Bounds on the pair-binding energy of an 11-site piece of the triangular lattice in the attractive Hubbard model

The sites, with one orbital each, lie on a triangular grid:

 1   2   3   4   5
   6       7   8   9
        10  11

The 17 nearest-neighbour bonds are 1–2–3–4–5, 7–8–9, 10–11, 1–6, 2–6, 3–7, 4–7, 4–8, 5–8, 5–9, 7–10, 7–11 and 8–11. The Hamiltonian is H = −t Σ hᵢⱼ + U Σ nᵢ↑nᵢ↓, where hᵢⱼ = Σσ (c†ᵢσ cⱼσ + h.c.) hops along a bond. Here t = 1 and U = −4, so energies are in units of t.

E(N) is the lowest energy of this finite lattice model with N electrons and any spin. We bound Δ = E(12) + E(10) − 2E(11).

Bounds are rounded outwards (lower ones down, upper ones up). Differences and percentages come from the printed numbers.

The one-electron levels are −3.6314, −2.1728, −1.6101, −0.9660, 0.3374, 0.5674, 1 (twice), 1.5936, 1.7733 and 2.1087, so 11 free electrons leave an open shell, with one in the orbital at 0.5674. Site by site, the frontier orbital is (0.07, −0.11, −0.08, 0.20, 0.44, 0.07, −0.05, −0.43, −0.02, 0.66, −0.33) at 0.5674.

energy | N = 10 | N = 11 | N = 12 | second difference
free electrons | −16.0858 | −15.5184 | −14.9510 | 0.0000
least interaction energy | −20 | −20 | −24 | −4
best determinant found (upper bounds) | −26.739 | −27.832 | −30.236 | −1.311
Lanczos vector (upper bounds) | −28.459 | −29.309 | −31.718 | −1.559

The Lanczos vectors have spins 0, 1/2 and 0. To prove Δ < 0, a lower bound on E(11) must exceed the mean of its neighbours' upper bounds, −30.0885. For each N we minimize ⟨H⟩ over moments for which ⟨A†B⟩ is a positive semidefinite matrix and ⟨A†(Σnᵢ − N)⟩ = 0, averaging over the symmetry (1↔6), and verify the dual solution in interval arithmetic. For N = 11 every multiplet has a member with total Sᶻ = ½, so that is fixed too. Rung 0 draws A and B from 1, cᵢσ, nᵢ, nᵢ↑nᵢ↓, cᵢ↑cᵢ↓ and the spins Sᵢ, and each later rung adds a family, all together with adjoints, spin-rotated images and i ↔ j.

rung | added | most moments | seconds | E(10) ≥ | E(11) ≥ | E(12) ≥ | Δ ≥ | Δ ≤
0 | – | 625 | 0.5 | −36.086 | −35.519 | −38.952 | −16.420 | 10.861
1 | nᵢ↓cᵢ↑ on the 11 sites | 899 | 0.7 | −29.690 | −30.840 | −33.041 | −4.113 | 1.503
2 | c†ⱼ↓cᵢ↑cᵢ↓ on the 17 bonds | 2656 | 11 | −29.464 | −30.519 | −32.710 | −3.556 | 0.861

No rung decides the sign of Δ, which the trial states put at −1.559. The last brackets on the three energies are 1.005, 1.210 and 0.992 wide, which makes that on Δ 4.417 wide, or 283% of the trial states' |Δ|.

Rung 2 gives these bounds when it is told less about the sector. With only the mean number fixed, it admits an equal mixture of 10 and 12 electrons, so no list of operators could prove Δ < 0.

rung 2 with | E(10) ≥ | E(11) ≥ | E(12) ≥ | Δ ≥ | Δ ≤
no condition on Sᶻ | −29.464 | −31.138 | −32.710 | −3.556 | 2.099
only ⟨Σnᵢ⟩ = N | −29.464 | −31.138 | −32.710 | −3.556 | 2.099

These are some of the last rung's uncertified moments, with the symmetry-averaged trial states' in brackets.

moment | N = 10 | N = 11 | N = 12
⟨n₁⟩ | 0.830 (0.790) | 0.950 (0.790) | 1.084 (0.842)
⟨n₂⟩ | 0.887 (0.760) | 0.978 (0.826) | 1.001 (0.823)
⟨n₃⟩ | 1.143 (1.409) | 1.203 (1.321) | 1.276 (1.417)
⟨n₄⟩ | 0.922 (1.014) | 0.982 (0.981) | 1.022 (1.106)
⟨n₅⟩ | 0.845 (0.727) | 0.935 (0.667) | 1.015 (0.982)
⟨n₇⟩ | 0.734 (0.622) | 0.758 (0.577) | 0.763 (0.608)
⟨n₈⟩ | 0.782 (0.696) | 0.838 (0.879) | 0.861 (0.837)
Σ⟨nᵢ↑nᵢ↓⟩ | 3.893 (3.724) | 4.238 (4.007) | 5.006 (4.841)

Around other electron numbers, rung 2 gives:

N | E(N) ≥ | E(N) ≤ | Δ ≥ | trial Δ | Δ ≤
7 | −22.594 | −21.862 | – | – | –
8 | −25.512 | −24.912 | 0.330 | 1.969 | 3.169
9 | −26.900 | −25.993 | −2.990 | −1.385 | 0.429
10 | −29.464 | −28.459 | −0.501 | 1.616 | 3.626
11 | −30.519 | −29.309 | −3.556 | −1.559 | 0.861
12 | −32.710 | −31.718 | −0.726 | 1.696 | 3.680
13 | −33.643 | −32.431 | −3.471 | −1.607 | 0.817
14 | −35.623 | −34.751 | −0.565 | 1.673 | 3.417
15 | −36.424 | −35.398 | – | – | –